Frustrating spins 1/2 on an 8-site fragment of the face-centred cubic lattice

All 8 sites have spin s = 1/2. H = Σ J Sᵢ·Sⱼ over 15 bonds:
J = 1 on 1–4, 2–5, 3–5, 4–5, 4–8, 5–6, 5–7, 6–8, 7–8
J = x on 2–4, 2–6, 3–4, 3–7, 4–6, 4–7
As x rises from 0, bound the first point x* at which the ground state's total spin changes.

Bounds are rounded outwards (lower ones down, upper ones up), and the intercepts and slopes of the states' lines are rounded up.

Write H = A + xB. For x ≤ 0, Lieb–Mattis applies to the sublattices {1,5,8} and {2,3,4,6,7}, of spins 3×1/2 = 3/2 and 5×1/2 = 5/2, so S = 1. Let E be the lowest energy with S = 1, and F that of the other 4 sectors. Certified diagonalization (<0.1 s) gives, at x = 0:
S | multiplets | energy ≥ | slope ⟨B⟩ ≤
0 | 14 | −3.031 | 0.417
1 | 28 | −3.448 | 1.139
2 | 20 | −2.822 | 1.298
3 | 7 | −0.937 | 1.452
4 | 1 | 2.249 | 1.501

Split B into solvable pieces, with S(…) summing spins:
  0.5 S(2,4,6)² ≥ 0.5×(1/2)×(3/2) = 0.375; likewise S(3,4,7)²
Subtract the squares' s(s+1) terms, 3×0.75 = 2.25. So B ≥ 2×0.375 − 2.25 = −1.5. By Weyl, F ≥ −3.031 − 1.5x while E's state at x = 0 gives E ≤ −3.447 + 1.139x, so x* ≥ 0.416/2.639 ≥ 0.157.

E and F are concave, so they lie above their chords and below their states' lines ⟨A⟩ + x⟨B⟩. The spin holds while one of E's lines is under F's chords, and has changed once one of F's lines is under E's chords.
x = 2: E ≥ −4.587 with line −1.779 − 1.403x, and F ≥ −4.417 (S = 0) with line −1.592 − 1.411x.
  −3.447 + 1.139x minus F's chord is −0.416 at 0 and 3.248 at 2, so x* ≥ 2×0.416/3.664 ≥ 0.22.
x = 1: E ≥ −3.393 with line −2.497 − 0.894x, and F ≥ −3.192 (S = 0) with line −2.406 − 0.784x.
  −3.447 + 1.139x minus F's chord is −0.416 at 0 and 0.884 at 1, so x* ≥ 1×0.416/1.3 ≥ 0.32.
x = 0.5: E ≥ −3.112 with line −3.098 − 0.024x, and F ≥ −2.933 (S = 0) with line −2.769 − 0.326x.
  [0, 0.5] is safe: at worst, where two of E's lines meet at 0.349/1.163, −3.105 < −2.973.
  [0.5, 1] is safe: at worst, where two of E's lines meet at 0.601/0.87, −3.114 < −3.032.
  [1, 2] is safe: at worst, where two of E's lines meet at 0.718/0.509, −3.758 < −3.695.

So S = 1 for every x up to 2, and x* is larger, if it exists. Classical spins start to cant near 0.281. Further diagonalization finds a ground state with S = 1 at x = 3, 5 and 10.